Testing nine moments of four fermion modes

The c are fermion operators, and n = c†c. Does any state have these means?
  (a) ⟨n₁⟩ = 0.42, ⟨n₂⟩ = 0.34, ⟨n₄⟩ = 0.52, ⟨n₁n₂⟩ = 0.08, ⟨n₁n₃⟩ = 0.32, ⟨c†₁c₂⟩ = −0.2, ⟨c†₁c₃⟩ = 0, ⟨n₄c†₁c₂⟩ = 0.26, ⟨n₄c†₁c₃⟩ = 0.08
  (b) ⟨n₁⟩ = 0.55, ⟨n₂⟩ = 0.6, ⟨n₄⟩ = 0.05, ⟨n₁n₂⟩ = 0.4, ⟨n₁n₃⟩ = 0.2, ⟨c†₁c₂⟩ = −0.35, ⟨c†₁c₃⟩ = 0.35, ⟨n₄c†₁c₂⟩ = −0.05, ⟨n₄c†₁c₃⟩ = 0.05
  (c) ⟨n₁⟩ = 0.2, ⟨n₂⟩ = 0.64, ⟨n₄⟩ = 0.2, ⟨n₁n₂⟩ = 0, ⟨n₁n₃⟩ = 0.16, ⟨c†₁c₂⟩ = 0.32, ⟨c†₁c₃⟩ = 0.08, ⟨n₄c†₁c₂⟩ = −0.2, ⟨n₄c†₁c₃⟩ = 0.08
  (d) ⟨n₁⟩ = 0.3, ⟨n₂⟩ = 0.7, ⟨n₄⟩ = 0.55, ⟨n₁n₂⟩ = 0.05, ⟨n₁n₃⟩ = 0.2, ⟨c†₁c₂⟩ = 0.35, ⟨c†₁c₃⟩ = −0.15, ⟨n₄c†₁c₂⟩ = 0.15, ⟨n₄c†₁c₃⟩ = −0.05

(a) For A = x₁ + x₂·c†₁c₂ + x₃·c†₃c₁ + x₄·n₄ with real x, every state has ⟨A†A⟩ = xᵀMx ≥ 0 (the G condition). Here Mᵢⱼ is the real part of ⟨Oᵢ†Oⱼ⟩, for the operators O in A. The given means are real, so the adjoint of each operator has the same mean:
  M₁₁ = 1; M₁₂ = ⟨c†₁c₂⟩; M₁₃ = ⟨c†₁c₃⟩; M₁₄ = ⟨n₄⟩
  M₂₂ = ⟨n₂⟩ − ⟨n₁n₂⟩; M₂₃ = 0; M₂₄ = ⟨n₄c†₁c₂⟩
  M₃₃ = ⟨n₁⟩ − ⟨n₁n₃⟩; M₃₄ = ⟨n₄c†₁c₃⟩
  M₄₄ = ⟨n₄⟩
With the given numbers, M = [[1, −0.2, 0, 0.52], [−0.2, 0.26, 0, 0.26], [0, 0, 0.1, 0.08], [0.52, 0.26, 0.08, 0.52]]. No principal 2 × 2 minor is negative. Completing squares,
  50xᵀMx = (1/5)(5x₃ + 4x₄)² + (1/13)(−10x₁ + 13x₂ + 13x₄)² + (1/245)(180x₁ + 49x₄)² − (57290/637)x₁².

The squared forms are independent, so a negative coefficient makes xᵀMx negative for some x, and no state has these means. For example, A = 1 − n₄ + c†₁c₂ demands 1 + ⟨n₂⟩ − ⟨n₄⟩ + 2⟨c†₁c₂⟩ − ⟨n₁n₂⟩ − 2⟨n₄c†₁c₂⟩ ≥ 0, but 1 + 0.34 − 0.52 + 2·(−0.2) − 0.08 − 2·0.26 = −0.18.

(b) With the given numbers, M = [[1, −0.35, 0.35, 0.05], [−0.35, 0.2, 0, −0.05], [0.35, 0, 0.35, 0.05], [0.05, −0.05, 0.05, 0.05]]. Completing squares,
  20xᵀMx = (1/4)(−7x₁ + 4x₂ − x₄)² + (1/12)(−3x₁ + 4x₃ + 3x₄)² + (1/7)(7x₁ + 8x₃)² − (73/21)x₃².

No state has these means: A = 1 + n₄ + 2c†₁c₂ − c†₃c₁ demands 1 + ⟨n₁⟩ + 4⟨n₂⟩ + 3⟨n₄⟩ + 4⟨c†₁c₂⟩ − 2⟨c†₁c₃⟩ − 4⟨n₁n₂⟩ − ⟨n₁n₃⟩ + 4⟨n₄c†₁c₂⟩ − 2⟨n₄c†₁c₃⟩ ≥ 0, but 1 + 0.55 + 4·0.6 + 3·0.05 + 4·(−0.35) − 2·0.35 − 4·0.4 − 0.2 + 4·(−0.05) − 2·0.05 = −0.1.

(c) With the given numbers, M = [[1, 0.32, 0.08, 0.2], [0.32, 0.64, 0, −0.2], [0.08, 0, 0.04, 0.08], [0.2, −0.2, 0.08, 0.2]]. Completing squares,
  25xᵀMx = (2x₁ + x₃ + 2x₄)² + (x₁ − 5x₂ + x₄)² + (1/20)(20x₁ + 13x₂)² − (349/20)x₂².

No state has these means: A = 1 − 3n₄ − c†₁c₂ + 3c†₃c₁ demands 1 + 9⟨n₁⟩ + ⟨n₂⟩ + 3⟨n₄⟩ − 2⟨c†₁c₂⟩ + 6⟨c†₁c₃⟩ − ⟨n₁n₂⟩ − 9⟨n₁n₃⟩ + 6⟨n₄c†₁c₂⟩ − 18⟨n₄c†₁c₃⟩ ≥ 0, but 1 + 9·0.2 + 0.64 + 3·0.2 − 2·0.32 + 6·0.08 − 9·0.16 + 6·(−0.2) − 18·0.08 = −0.2.

(d) With the given numbers, M = [[1, 0.35, −0.15, 0.55], [0.35, 0.65, 0, 0.15], [−0.15, 0, 0.1, −0.05], [0.55, 0.15, −0.05, 0.55]]. Completing squares,
  20xᵀMx = (1/2)(−3x₁ + 2x₃ − x₄)² + (1/13)(7x₁ + 13x₂ + 3x₄)² + (5/1326)(41x₁ + 51x₄)² + (275/51)x₁².

No square has a negative coefficient, which proves nothing by itself. But the means are those of |1100⟩ + 2|1010⟩ + |1001⟩ + 2|0110⟩ + 3|0101⟩ − |0011⟩ (created in the order of the modes), of squared norm 20.